Two-mode Dicke model of 5 + 4 qubits with a diamagnetic term

Qubits with Pauli matrices X, Y, Z form groups of N = 5 and 4, and Σₛ sums over group s. They couple to two untruncated modes through q = a + a†, q′ = b + b† and yₛ = ΣₛXᵢ/√Nₛ. In units of a's quantum,
H = a†a + 2.25b†b + 0.75Σ₁Zᵢ + Σ₂Zᵢ + 0.1q² + 0.25qy₁ + 0.3qy₂ − 0.4q′y₁ + 0.25q′y₂.
Enclose the ground energy E over all spin sectors, and ⟨q²⟩.

Bounds and percentage ranges are rounded outwards (lower ends down, upper ends up), and product states' energies are rounded up. Gaps and percentage errors come from the printed numbers.

With |A|² = A†A, a†a = |a − a†|²/4 + q²/4 − 1/2, so the commuting coordinates x = (q, q′, y₁, y₂) have the potential xᵀKx/4, with K = [1.4, 0, 0.5, 0.6; 0, 2.25, −0.8, 0.5; 0.5, −0.8, 0, 0; 0.6, 0.5, 0, 0]. The qubits' splittings are Δ = 1.5, 2. If each group were an oscillator (Holstein–Primakoff), the squared frequencies would be the eigenvalues of diag(1, 2.25, 1.5, 2)(K + diag(0, 0, 1.5, 2)), so z⁴ − 12.7125z³ + 52.098125z² − 78.0256875z + 35.949825 = 0 and z ≈ 0.849, 1.73, 3.99, 6.15. The unrounded roots estimate E as (Σ√z − 6.75)/2 − 7.75 ≈ −7.76892. A product state with ⟨X⟩ = 0, 0, and each mode in its best Gaussian state, gives E ≤ −7.65839. Ritz's method on 14880 permutation-symmetric states about it gives E ≤ −7.76688, a gain of C ≈ 0.108.

From below, subtract |A|²/4 for one operator A on each mode and each qubit, as if the ground state were a Gaussian in x.
For a: A = (a − a†) + 1.127q + 0.005q′ + 0.196y₁ + 0.193y₂. Its commutator leaves (1.127 − 1)/2 = 0.0635.
For b: A = 1.5(b − b†) + 0.008q + 1.466q′ − 0.332y₁ + 0.181y₂. Its commutator leaves (2.199 − 2.25)/2 = −0.0255.
For a qubit of group 1: A = −icY + 1.244(X − y₁/√5) + (0.236q − 0.267q′ + 1.181y₁ + 0.008y₂)/√5. Its own X has the weight 1.244 + (1.181 − 1.244)/5 = 1.2314, so c = 1.5/1.2314 ≈ 1.218126 makes the commutator supply 0.75Z. In the sum over the group, Σ(X − y/√N)² = N − y² and its cross terms cancel, so the group costs 5(c² + 1.244²)/4 ≤ 3.78921.
For a qubit of group 2: A = −icY + 1.426(X − y₂/√4) + (0.271q + 0.169q′ + 0.009y₁ + 1.4y₂)/√4. Its own X has the weight 1.426 + (1.4 − 1.426)/4 = 1.4195, so c = 2/1.4195 ≈ 1.408947, and the cost is 4(c² + 1.426²)/4 ≤ 4.01861.
Let W's rows be the linear forms in x that end each A. What is left of K is
K + diag(0, 0, 1.244², 1.426²) − WᵀW = [0.00067, −0.00015, 0.000609, −0.000247; −0.00015, 0.000969, −0.000462, −0.000775; 0.000609, −0.000462, 0.004054, 0.000216; −0.000247, −0.000775, 0.000216, 0.003402].
That is positive semidefinite, with the nonzero pivots 6.7e-4, 9.4e-4, 0.0034, 0.0026, so E ≥ 0.0635 − 0.0255 − 3.78921 − 4.01861 = −7.76982.

With more digits, and with parts of W left out:
restriction | lower bound | gap/C | time
no x in the modes' A (adiabatic) | −9.376 | 15 | 10 ms
W diagonal | −8.613 | 7.8 | 10 ms
no q or q′ in the qubits' A | −7.878 | 1.0 | 10 ms
no y in the modes' A | −7.882 | 1.1 | 10 ms
no restriction | −7.76741 | 0.0049 | 10 ms
The oscillator estimate is too low by 1.3% to 1.9% of C.

Re-optimized squares give H + 0.05q² ≥ −7.72184 and H − 0.05q² ≥ −7.81745. Subtracting E ≤ −7.76688 and dividing shows 0.9008 ≤ ⟨q²⟩ ≤ 1.0114 in the ground state, where a's vacuum has 1.

With one thing changed, and C taken afresh in each row:
change | product state's ⟨X⟩ | its energy | oscillator estimate | E | gap/C
mode–qubit couplings × 0.25 | 0, 0 | −7.6583920 | −7.6647337 | [−7.6647300, −7.6647281] | 3.0e-4
× 0.5 | 0, 0 | −7.658392 | −7.684158 | [−7.684087, −7.684063] | 9.3e-4
× 0.75 | 0, 0 | −7.65839 | −7.71798 | [−7.71759, −7.71744] | 0.0025
× 1.5 | 0, 0 | −7.6583 | −7.9512 | [−7.9358, −7.9306] | 0.019
× 2 | 0.608, 0.178 | −7.759 | unstable | [−8.311, −8.255] | 0.11
each N × 4 | 0, 0 | −30.90839 | −31.01892 | [−31.01853, −31.01838] | 0.0014
each N × 20 | 0, 0 | −154.908392 | −155.018918 | [−155.018841, −155.018809] | 2.9e-4